Order of two Bloch levels at W in a face-centred cubic lattice with space group F4̄3m

A particle in the infinite continuum has H = −∇² + V, with

V = 1.5 C₁ − 3 C₂ − 0.2 C₃
C₁ = cos x cos y cos z
C₂ = sin x sin y sin z
C₃ = cos(2x + 2y) + cos(2x − 2y) + cyclic

Lengths are in units of a/2π and energies of (2πħ/a)²/2m, for a cube of side a. Reciprocal vectors G = (h, j, l) have integer entries that are all even or all odd, and |G|² = h² + j² + l².

At Bloch vectors ±k, with k = (1, 1/2, 0), sector A is odd under (x, y, z) → (−z, y, −x) and (z, −y, −x). Sector B is odd under (−z, y, −x) and (−x, −y, z). Bound their lowest levels, E_A and E_B, and Δ = E_B − E_A. “+ cyclic” adds the two images, under x → y → z → x, of all the terms before it in its sum.

Bounds are rounded outwards (lower ones down, upper ones up), and each term in a sum's upper bound is rounded up. Percentages and bounds on Δ come from the printed numbers.

Term by term V ≥ −(1.5×1 + 3×1 + 0.2×6) = −5.7, and subdividing the cell proves V ≥ v = −4.21.

Sector A has symmetrized waves of kinetic energy 1.25, 3.25, 5.25, …, of which eleven are needed.

function | kinetic energy t | mean square
f₁ = cos x cos(y/2) − cos(y/2) cos z | 1.25 | 1/2
f₂ = cos x cos(3y/2) − cos(3y/2) cos z | 3.25 | 1/2
f₃ = cos 2x cos(y/2) cos z − cos x cos(y/2) cos 2z | 5.25 | 1/4
f₄ = sin 2x sin(y/2) sin z − sin x sin(y/2) sin 2z | 5.25 | 1/4
f₅ = cos 2x cos(3y/2) cos z − cos x cos(3y/2) cos 2z | 7.25 | 1/4
f₆ = sin 2x sin(3y/2) sin z − sin x sin(3y/2) sin 2z | 7.25 | 1/4
f₇ = cos x cos(5y/2) − cos(5y/2) cos z | 7.25 | 1/2
f₈ = cos 3x cos(3y/2) − cos(3y/2) cos 3z | 11.25 | 1/2
f₉ = cos 2x cos(5y/2) cos z − cos x cos(5y/2) cos 2z | 11.25 | 1/4
f₁₀ = cos 3x cos(y/2) cos 2z − cos 2x cos(y/2) cos 3z | 13.25 | 1/4
f₁₁ = cos 3x cos(5y/2) − cos(5y/2) cos 3z | 15.25 | 1/2

C₁f₁ = −(1/4) f₁ − (1/4) f₂ + (1/4) f₃ + (1/4) f₅
C₂f₁ = (1/4) f₄ + (1/4) f₆
C₃f₁ = (1/2) f₂ − f₃ − f₅ + (1/2) f₇ + (1/2) f₈ − f₉ + f₁₀ + (1/2) f₁₁
Vf₁ = −0.375 f₁ − 0.475 f₂ + 0.575 f₃ − 0.75 f₄ + 0.575 f₅ − 0.75 f₆ − 0.1 f₇ − 0.1 f₈ + 0.2 f₉ − 0.2 f₁₀ − 0.1 f₁₁

So f₁ has energy θ = 1.25 − 0.375 = 0.875, and squared couplings (after normalization) w₂ = 0.475² = 0.225625, w₃ = 0.575²/2 = 0.1653125, w₄ = 0.75²/2 = 0.28125, w₅ = 0.575²/2 = 0.1653125, w₆ = 0.75²/2 = 0.28125, w₇ = 0.1² = 0.01, w₈ = 0.1² = 0.01, w₉ = 0.2²/2 = 0.02, w₁₀ = 0.2²/2 = 0.02 and w₁₁ = 0.1² = 0.01. W = V − v is nonnegative with mean 3.835 in f₁, so Cauchy–Schwarz gives W ≥ |Wf₁⟩⟨Wf₁|/⟨f₁, Wf₁⟩ (Aronszajn). This rank-one term lifts the lowest level of −∇² + v from −2.96 to at least E, for any E between that and the next level, −0.96, at which Σ w/(t + v − E) ≤ 3.835²/(E + 2.96) − 3.835. At E = −1.03 the left side is 0.225625/0.07 + 0.4465625/2.07 + 0.4565625/4.07 + 0.03/8.07 + 0.02/10.07 + 0.01/12.07 ≤ 3.224 + 0.216 + 0.113 + 0.004 + 0.002 + 0.001 = 3.560 and the right is at least 3.785, so E_A ≥ −1.03. V averages 0 in f₂, so f₁ + u f₂ has energy (0.875 − 0.95 u + 3.25 u²)/(1 + u²), and u = 0.19 gives E_A ≤ 0.79.

Sector B starts at t = 1.25, 3.25, 5.25, …, of which eleven are needed.

function | t | mean square
g₁ = cos x sin(y/2) − sin(y/2) cos z | 1.25 | 1/2
g₂ = cos x sin(3y/2) − sin(3y/2) cos z | 3.25 | 1/2
g₃ = sin 2x cos(y/2) sin z − sin x cos(y/2) sin 2z | 5.25 | 1/4
g₄ = cos 2x sin(y/2) cos z − cos x sin(y/2) cos 2z | 5.25 | 1/4
g₅ = sin 2x cos(3y/2) sin z − sin x cos(3y/2) sin 2z | 7.25 | 1/4
g₆ = cos 2x sin(3y/2) cos z − cos x sin(3y/2) cos 2z | 7.25 | 1/4
g₇ = cos x sin(5y/2) − sin(5y/2) cos z | 7.25 | 1/2
g₈ = cos 3x sin(3y/2) − sin(3y/2) cos 3z | 11.25 | 1/2
g₉ = cos 2x sin(5y/2) cos z − cos x sin(5y/2) cos 2z | 11.25 | 1/4
g₁₀ = cos 3x sin(y/2) cos 2z − cos 2x sin(y/2) cos 3z | 13.25 | 1/4
g₁₁ = cos 3x sin(5y/2) − sin(5y/2) cos 3z | 15.25 | 1/2

C₁g₁ = (1/4) g₁ − (1/4) g₂ − (1/4) g₄ + (1/4) g₆
C₂g₁ = (1/4) g₃ − (1/4) g₅
C₃g₁ = −(1/2) g₂ − g₄ + g₆ + (1/2) g₇ − (1/2) g₈ − g₉ + g₁₀ + (1/2) g₁₁
Vg₁ = 0.375 g₁ − 0.275 g₂ − 0.75 g₃ − 0.175 g₄ + 0.75 g₅ + 0.175 g₆ − 0.1 g₇ + 0.1 g₈ + 0.2 g₉ − 0.2 g₁₀ − 0.1 g₁₁

Here θ = 1.25 + 0.375 = 1.625, and w₂ = 0.275² = 0.075625, w₃ = 0.75²/2 = 0.28125, w₄ = 0.175²/2 = 0.0153125, w₅ = 0.75²/2 = 0.28125, w₆ = 0.175²/2 = 0.0153125, w₇ = 0.1² = 0.01, w₈ = 0.1² = 0.01, w₉ = 0.2²/2 = 0.02, w₁₀ = 0.2²/2 = 0.02 and w₁₁ = 0.1² = 0.01. Now W has mean 4.585, and E = −0.98 lies between −2.96 and −0.96. The sum is 0.075625/0.02 + 0.2965625/2.02 + 0.3065625/4.02 + 0.03/8.02 + 0.02/10.02 + 0.01/12.02 ≤ 3.782 + 0.147 + 0.077 + 0.004 + 0.002 + 0.001 = 4.013, against 4.585²/1.98 − 4.585 ≥ 6.032, so E_B ≥ −0.98. V averages −0.1875 in g₃, so g₁ + u g₃ has energy (1.625 − 0.75 u + 2.53125 u²)/(1 + 0.5 u²), and u = 0.21 gives E_B ≤ 1.55.

So far −1.77 ≤ Δ ≤ 2.58, which leaves the order open. Now let P project on a sector's n functions of least kinetic energy, listed above or not. Ritz's upper bound ignores the rest. Schur's lower bound keeps the couplings to them, but lowers V to −4.21 among them. Aronszajn's lowers W = V + 4.21 ≥ 0 to WP(PWP)⁻¹PW, and also bounds the second level, which Temple's inequality needs.

sector | n | Ritz (upper) | Schur | Aronszajn | Temple | (upper − best lower)/splitting | time
A | 1 | 0.88 | −1.10 | −1.03 | no bound | 242% | 4 ms
A | 4 | 0.71 | 0.47 | 0.49 | 0.36 | 28% | 4 ms
A | 11 | 0.615 | 0.603 | 0.604 | 0.572 | 1.4% | 5 ms
A | 25 | 0.60701 | 0.60682 | 0.60682 | 0.60545 | 0.024% | 6 ms
A | 56 | 0.6068556 | 0.6068545 | 0.6068545 | 0.6068406 | 0.00014% | 11 ms
B | 1 | 1.63 | −1.00 | −0.98 | no bound | 331% | 4 ms
B | 4 | 1.47 | 1.27 | 1.28 | 1.09 | 24% | 4 ms
B | 11 | 1.405 | 1.391 | 1.391 | 1.338 | 1.8% | 5 ms
B | 25 | 1.39548 | 1.39518 | 1.39519 | 1.39235 | 0.037% | 6 ms
B | 56 | 1.3952339 | 1.3952319 | 1.3952319 | 1.3951971 | 0.00025% | 11 ms

Hence 0.7883763 ≤ Δ ≤ 0.7883794, and A is lower. Among all the levels at this k (uncertified), E_A is band 2 and E_B is band 3.

First-order perturbation theory gives Δ = 0.75. Second order gives 0.875 − 0.225625/2 − 0.4465625/4 − 0.4565625/6 − 0.03/10 − 0.02/12 − 0.01/14 ≈ 0.569 for A, which is provably too low, by about 4.8% of |Δ|. For B it gives 1.625 − 0.075625/2 − 0.2965625/4 − 0.3065625/6 − 0.03/10 − 0.02/12 − 0.01/14 ≈ 1.457, which is provably too high, by about 7.8% of |Δ|.

Against E_B ≈ 1.39523, at n = 11 the Ritz value, 1.40444, is 0.00921 too high and the Schur bound, 1.39122, is 0.00401 too low. The omitted part of the state has mean kinetic energy 14 and mean potential −0.7 (uncertified), where the bound assumes −4.21. Giving every omitted function the least of their kinetic energies, 13.25, makes the Schur bound 1.38950, which multiplies its error by 1.4. Using the floor −5.7 instead makes the Schur bound 1.38830, which multiplies its error by 1.7.